The two lowest ³P° levels of Ar¹⁴⁺, by Lehmann's method

Ar¹⁴⁺ has four electrons around a clamped point nucleus of charge Z = 18. In the continuum, H = Σᵢ(pᵢ²/2 − 18/rᵢ) + Σᵢ<ⱼ 1/rᵢⱼ hartree. The sector ³P° has spin 1, L = 1 and odd parity, with multiplets at E₁ ≤ E₂ ≤ …. Enclose E₁ and E₂.

Bounds and ranges are rounded outwards (lower ends down, upper ends up), with c and η rounded up. Gaps and the last table's ranges come from the printed numbers.

For a large nuclear charge Z, first-order perturbation theory gives:
order as Z → ∞ | configuration | energy | at Z = 18
1 | 1s²2s2p | −(5/4)Z² + 1.6241Z | −375.77
2 | 98.4% 1s²2s3p, 1.2% 1s²2p3d and 0.4% 1s²2p3s | −(85/72)Z² + 1.3217Z | −358.71
3 | 98.4% 1s²2p3s, 1.3% 1s²2p3d and 0.3% 1s²2s3p | −(85/72)Z² + 1.3699Z | −357.84

Lehmann's method needs a proved count of the ³P° levels below some ρ. Bazley's inequality 1/r₁₂ ≥ P(P r₁₂ P)⁻¹P gives solvable Hamiltonians below H, where P projects on pairs from a set of hydrogenic and compact Slater-type orbitals. All omitted orbitals of each l are lowered to the first of them (marked ≥) and feel no repulsion, so the lowest state that uses one is infinitely degenerate, and caps every bound.
orbitals | states | cap (core + omitted orbitals) | E₁ ≥ | E₂ ≥ | E₃ ≥
no repulsion | – | – | −405 | −382.5 | −382.5
1s–3s, 2p–3p, 3d | 124 | ²S + ≥4p at −360.002 | −381.208 | −363.502 | −362.736
1s–4s, 2p–4p, 3d + 5 compact | 3390 | ²P° + ≥4d at −356.180 | −377.767 | −360.367 | −359.629
1s–4s, 2p–4p, 3d + 9 compact | 10837 | ²P° + ≥4d at −355.897 | −377.365 | −360.065 | −359.276
1s–4s, 2p–4p, 3d + 14 compact | 30785 | ²P° + ≥4d at −355.767 | −377.148 | −359.881 | −359.062
1s–5s, 2p–5p, 3d + 14 compact | 42396 | ²P° + ≥4d at −355.761 | −377.137 | −359.844 | −359.034

From above, 500 Gaussians exp(−Σ aᵢⱼ rᵢ·rⱼ) times one component of a vector u, with u linear in the rᵢ, projected on ³P°, give E₁ ≤ −376.78488 and E₂ ≤ −359.477. E₁ and E₂ are at least 16 apart; E₂ and E₃ are at least 0.44 apart. So exactly two levels lie below ρ = −359.034.

If (H − x)(H − ρ)/(H + c) is negative on a j-dimensional trial space, with H + c > 0, at least j levels lie between x and ρ. For normalized Ritz vectors ψᵢ with values Uᵢ, the inverse is needed only on Rᵢ = (H − Uᵢ)ψᵢ, and only from above (Goerisch). Split H into kinetic and potential energy, T + V. In this sector H ≥ −377.137, so a dilation gives 0.82T + V ≥ −377.137/0.82. Hence H + c ≥ 0.18(T + 40) for c = 468 ≥ 0.18 × 40 + 377.137/0.82. Heat kernels then give a matrix η ≥ ⟨Rᵢ,(T + 40)⁻¹Rⱼ⟩. As (ρ + c)/0.18 ≤ 606, level i loses about 606ηᵢᵢ/(ρ − Uᵢ) while that is well below the spacings. Otherwise a higher vector's loss can drag down the levels beneath it. The proved bounds solve the whole 2×2 problem, in ball arithmetic.
15 Gaussians (1.8 s): U = −376.044, −358.881. The last isn't below ρ, so this count gives no lower bound.
50 Gaussians (7.6 s):
  U₁ = −376.726, ‖R₁‖² = 7830, η₁₁ = 0.0487, proved E₁ ≥ −411.5
  U₂ = −359.388, ‖R₂‖² = 8180, η₂₂ = 0.0584, proved E₂ ≥ −378.4
180 Gaussians (70 s):
  U₁ = −376.7821, ‖R₁‖² = 2260, loss ≈ 606 × 0.00276/17.7 = 0.094, proved E₁ ≥ −376.8769
  U₂ = −359.473, ‖R₂‖² = 2360, loss ≈ 606 × 0.00416/0.439 = 5.7, proved E₂ ≥ −364.91
500 Gaussians (640 s):
  U₁ = −376.78488, ‖R₁‖² = 554, loss ≈ 606 × 1.90×10⁻⁴/17.8 = 0.0065, proved E₁ ≥ −376.79135
  U₂ = −359.477, ‖R₂‖² = 704, loss ≈ 606 × 2.92×10⁻⁴/0.443 = 0.40, proved E₂ ≥ −359.875

Lower bounds with 500 Gaussians, and gaps relative to binding energies of about 30.3 and 13.0:
method | E₁ | E₂
comparison Hamiltonian | −377.137 (1.2%) | −359.844 (2.8%)
Lehmann without the weight 1/(H + c) | −1947 (5200%) | −408.0 (373%)
one vector, ρ = the next comparison level | −376.79160 (0.022%) | −359.875 (3.1%)
one vector, ρ = the bound just proved for the level above | −376.79161 (0.022%) | −359.875 (3.1%)
both vectors together | −376.79135 (0.021%) | −359.875 (3.1%)
For E₁, moving ρ from −359.844 to −359.034 by including the higher vector hardly changes the gap.

The ³P° continuum starts at the lowest ²S level of Ar¹⁵⁺, which a separate calculation puts in [−346.4991, −346.4987]. The best enclosures follow, with each binding energy also written as 112.5/ν². The last two columns are the trial states', and uncertified.
i | Eᵢ | Eᵢ − E₁ | binding | ν | ⟨Σrᵢ⟩ | repulsion
1 | [−376.79135, −376.78488] | 0 | [30.2857, 30.2927] | [1.92711, 1.92734] | 0.848 | 27.19
2 | [−359.844, −359.477] | [16.94, 17.32] | [12.97, 13.35] | [2.902, 2.946] | 1.33 | 22.25